Ground-state bootstrap of coupled anharmonic modes

On the whole of ℝ⁴, with ħ = 1, H = ½(p_x² + p_y² + p_z² + p_w²) + V and
  V = 2x² + x⁴ + 0.5y² + 0.5y⁴ + 0.5z² + 0.5z⁴ − 0.5w² + 0.5w⁴ − xzw − 0.5x²y + 2x²z² + 0.25xy².
Bound the ground energy E₀ on both sides.

Bounds, including derived ones, are rounded outwards (lower ones down, upper ones up). Widths and growth factors come from the printed numbers.

The ground state is invariant under (z, w) → (−z, −w). The partial derivatives of V are
  V_x = 4x³ + 4xz² − xy + 0.25y² − zw + 4x
  V_y = 2y³ − 0.5x² + 0.5xy + y
  V_z = 4x²z + 2z³ − xw + z
  V_w = 2w³ − xz − w
Stationarity, ⟨[H, O]⟩ = 0, gives
  O = xp_x: ⟨p_x²⟩ = 4⟨x⁴⟩ + 4⟨x²z²⟩ − ⟨x²y⟩ + 0.25⟨xy²⟩ − ⟨xzw⟩ + 4⟨x²⟩
  O = yp_y: ⟨p_y²⟩ = 2⟨y⁴⟩ − 0.5⟨x²y⟩ + 0.5⟨xy²⟩ + ⟨y²⟩
  O = zp_z: ⟨p_z²⟩ = 4⟨x²z²⟩ + 2⟨z⁴⟩ − ⟨xzw⟩ + ⟨z²⟩
  O = wp_w: ⟨p_w²⟩ = 2⟨w⁴⟩ − ⟨xzw⟩ − ⟨w²⟩
  O = p_x: 4⟨x³⟩ + 4⟨xz²⟩ − ⟨xy⟩ + 0.25⟨y²⟩ − ⟨zw⟩ + 4⟨x⟩ = 0
  O = p_y: 2⟨y³⟩ − 0.5⟨x²⟩ + 0.5⟨xy⟩ + ⟨y⟩ = 0
So E₀ = ⟨ε⟩, with ε = 3x⁴ + 6x²z² + 1.5y⁴ + 1.5z⁴ + 1.5w⁴ − 1.25x²y + 0.625xy² − 2.5xzw + 4x² + y² + z² − w².

Every state has ⟨O†O⟩ ≥ 0, and the ground state also has ⟨O†[H, O]⟩ ≥ 0, as O cannot lower its energy. For O = ∂_x + W, with a polynomial W, these are ⟨P⟩ ≥ 0 and ⟨N⟩ ≥ 0, where
  P = xV_x + W² − W_x, N = ½V_xx − 2WV_x + 0.5|∇W|², and likewise in the other variables.

From below:
  O = ∂_x + 2.4x − 0.1xy + 0.1y² − 0.1zw: P₁ = 4x⁴ + 0.01x²y² + 4x²z² − 0.02xy³ + 0.02xyzw + 0.01y⁴ − 0.02y²zw + 0.01z²w² − 1.48x²y + 0.73xy² − 1.48xzw + 9.76x² + 0.1y − 2.4
  O = ∂_y + 1.3y − 0.2x² − 0.1z²: P₂ = 0.04x⁴ + 0.04x²z² + 2y⁴ + 0.01z⁴ − 1.02x²y + 0.5xy² − 0.26yz² + 2.69y² − 1.3
  O = ∂_z + 1.5z − 0.1xw + 0.1yz: P₃ = 4x²z² + 0.01x²w² − 0.02xyzw + 0.01y²z² + 2z⁴ − 1.3xzw + 0.3yz² + 3.25z² − 0.1y − 1.5
  O = ∂_w + 0.7w − xz: P₄ = x²z² + 2w⁴ − 2.4xzw − 0.51w² − 0.7
  ε − 0.5P₁ − 0.5P₂ − 0.5P₃ − 0.5P₄ = 0.98x⁴ − 0.005x²y² + 1.48x²z² − 0.005x²w² + 0.01xy³ + 0.495y⁴ − 0.005y²z² + 0.01y²zw + 0.495z⁴ − 0.005z²w² + 0.5w⁴ + 0.01xy² + 0.09xzw − 0.02yz² − 0.88x² − 0.345y² − 0.625z² − 0.745w² + 2.95
This equals 2.36 + Σ vᵀGv, where the positive pivots of G's Gaussian elimination show that it is a sum of squares:
  v = (w², zw, z², y², xy, x², x, 1), G = [0.5, 0, −0.02, 0, 0, −0.0025, 0, −0.3725; 0, 0.035, 0, 0.005, 0, 0, 0.045, 0; −0.02, 0, 0.495, −0.0135, −0.003, 0.685, 0.0005, −0.3165; 0, 0.005, −0.0135, 0.495, 0.005, −0.01, 0.005, −0.1725; 0, 0, −0.003, 0.005, 0.015, 0, 0, 0; −0.0025, 0, 0.685, −0.01, 0, 0.98, 0, −0.47; 0, 0.045, 0.0005, 0.005, 0, 0, 0.06, 0; −0.3725, 0, −0.3165, −0.1725, 0, −0.47, 0, 0.59], pivots ≈ 0.50, 0.035, 0.49, 0.49, 0.015, 0.030, 0.0021, 0.021
  v = (yz, xz, z), G = [0.022, 0.003, −0.01; 0.003, 0.11, −0.0005; −0.01, −0.0005, 0.008], pivots ≈ 0.022, 0.11, 0.0034
Hence E₀ ≥ 2.36.

From above:
  O = ∂_x + 3.1x: N₅ = −24.8x⁴ − 24.8x²z² + 6.2x²y − 1.55xy² + 6.2xzw − 18.8x² + 2z² − 0.5y + 6.805
  O = ∂_y + 2.1y: N₆ = −8.4y⁴ + 2.1x²y − 2.1xy² − 1.2y² + 0.25x + 2.705
  O = ∂_z + 2.2z: N₇ = −17.6x²z² − 8.8z⁴ + 4.4xzw + 2x² − 1.4z² + 2.92
  O = ∂_w + 2.4w: N₈ = −9.6w⁴ + 4.8xzw + 7.8w² + 2.38
  −ε − 0.17N₅ − 0.26N₆ − 0.24N₇ − 0.18N₈ − 0.01V_x − 0.01V_y = 1.216x⁴ + 2.44x²z² + 0.684y⁴ + 0.612z⁴ + 0.228w⁴ − 0.04x³ − 0.35x²y + 0.1845xy² − 0.04xz² − 0.474xzw − 0.02y³ − 1.279x² + 0.005xy − 0.6905y² − 1.004z² + 0.01zw − 0.404w² − 0.105x + 0.075y − 2.98935
This equals −3.9 + Σ vᵀGv:
  v = (w², zw, z², y², x², y, x, 1), G = [0.228, 0, −0.01, 0, 0, 0, 0, −0.2275; 0, 0.02, 0, 0, 0, 0, −0.017, 0.005; −0.01, 0, 0.612, 0, 0.72, 0, −0.02, −0.502; 0, 0, 0, 0.684, 0, −0.01, 0.09225, −0.39; 0, 0, 0.72, 0, 1.216, −0.175, −0.02, −0.67; 0, 0, 0, −0.01, −0.175, 0.0895, 0.0025, 0.0375; 0, −0.017, −0.02, 0.09225, −0.02, 0.0025, 0.061, −0.0525; −0.2275, 0.005, −0.502, −0.39, −0.67, 0.0375, −0.0525, 0.91065], pivots ≈ 0.23, 0.020, 0.61, 0.68, 0.37, 0.0062, 0.028, 0.014
  v = (xz, w), G = [1, −0.22; −0.22, 0.051], pivots ≈ 1.0, 0.0026
Hence E₀ ≤ 3.9.

Give weight 1 to x, y, z and w and weight 2 to each momentum. Both conditions, for all O up to a total weight, and stationarity, for products of two such O, form a semidefinite program in the moments. Its least and greatest ⟨H⟩ bound E₀, and its duals are checked exactly. The width between the bounds is relative to the zero-point energy, E₀ − min V ≈ 3.09.

constraints | free moments | lower | upper | width | seconds
⟨V⟩ with position moments only | 37 | −0.1251 | none | — | 0.03
weight 2, without ⟨O†[H, O]⟩ ≥ 0 | 33 | 2.41 | none | — | 0.05
weight 2 (19 operators) | 53 | 2.41 | 3.80 | 0.45 | 0.08
weight 3 (55 operators) | 205 | 2.9577 | 3.041 | 0.027 | 6

Trial states give E₀ ≤ 2.973 (Hartree product) and E₀ ≤ 2.9645 (20 oscillator states a variable).

With constraints left out at weight 3, each bound's distance from the opposite end of the best interval, [2.9577, 2.9645], grows by the factor in brackets:

restriction | lower | upper
no O above weight 2 mixes variables | 2.920 (×6.5) | 3.13 (×2.1)
no O above weight 2 mixes three variables | 2.9576 (×1.0) | 3.042 (×1.0)
⟨O†O⟩ only to weight 2 | 2.41 (×82) | 3.79 (×10)
no O of weight 3 acts on x | 2.84 (×18) | 3.23 (×3.3)
no O of weight 3 acts on y | 2.85 (×17) | 3.22 (×3.1)

The same constraints bound other means. The further columns are uncertified.

mean of | certified at weight 3 | a loose optimum at weight 2, without ⟨O†[H, O]⟩ ≥ 0 | Hartree product state
x | [−0.0140, −0.0080] | −0.013 | −0.011
y | [0.030, 0.041] | 0.032 | 0.035
x² | [0.1860, 0.1896] | 0.21 | 0.19
y² | [0.3008, 0.3096] | 0.38 | 0.31
z² | [0.2729, 0.2814] | 0.33 | 0.28
w² | [0.413, 0.488] | 0.74 | 0.45
xy | [−0.0038, 0.0012] | −0.0016 | −0.00037
zw | [−0.011, 0.009] | −0.0028 | 0 within 10⁻⁴
y²w² | [0.124, 0.169] | 0.28 | 0.14

O = w + 0.06xz has zero mean, ⟨O[H, O]⟩ ≤ 0.5009 and ⟨O²⟩ ≥ 0.4144, so E₁ − E₀ ≤ 1.209 (diagonalization gives 1.082). The variance of x is at least 0.185, so the dipole sum rule makes its polarizability at least 4 × 0.185² ≥ 0.136. The harmonic approximation min V + ½Σω, with min V ≈ −0.125 and ω ≈ 0.92, 1.00, 1.41, 2.04, gives 2.56, which is provably too low.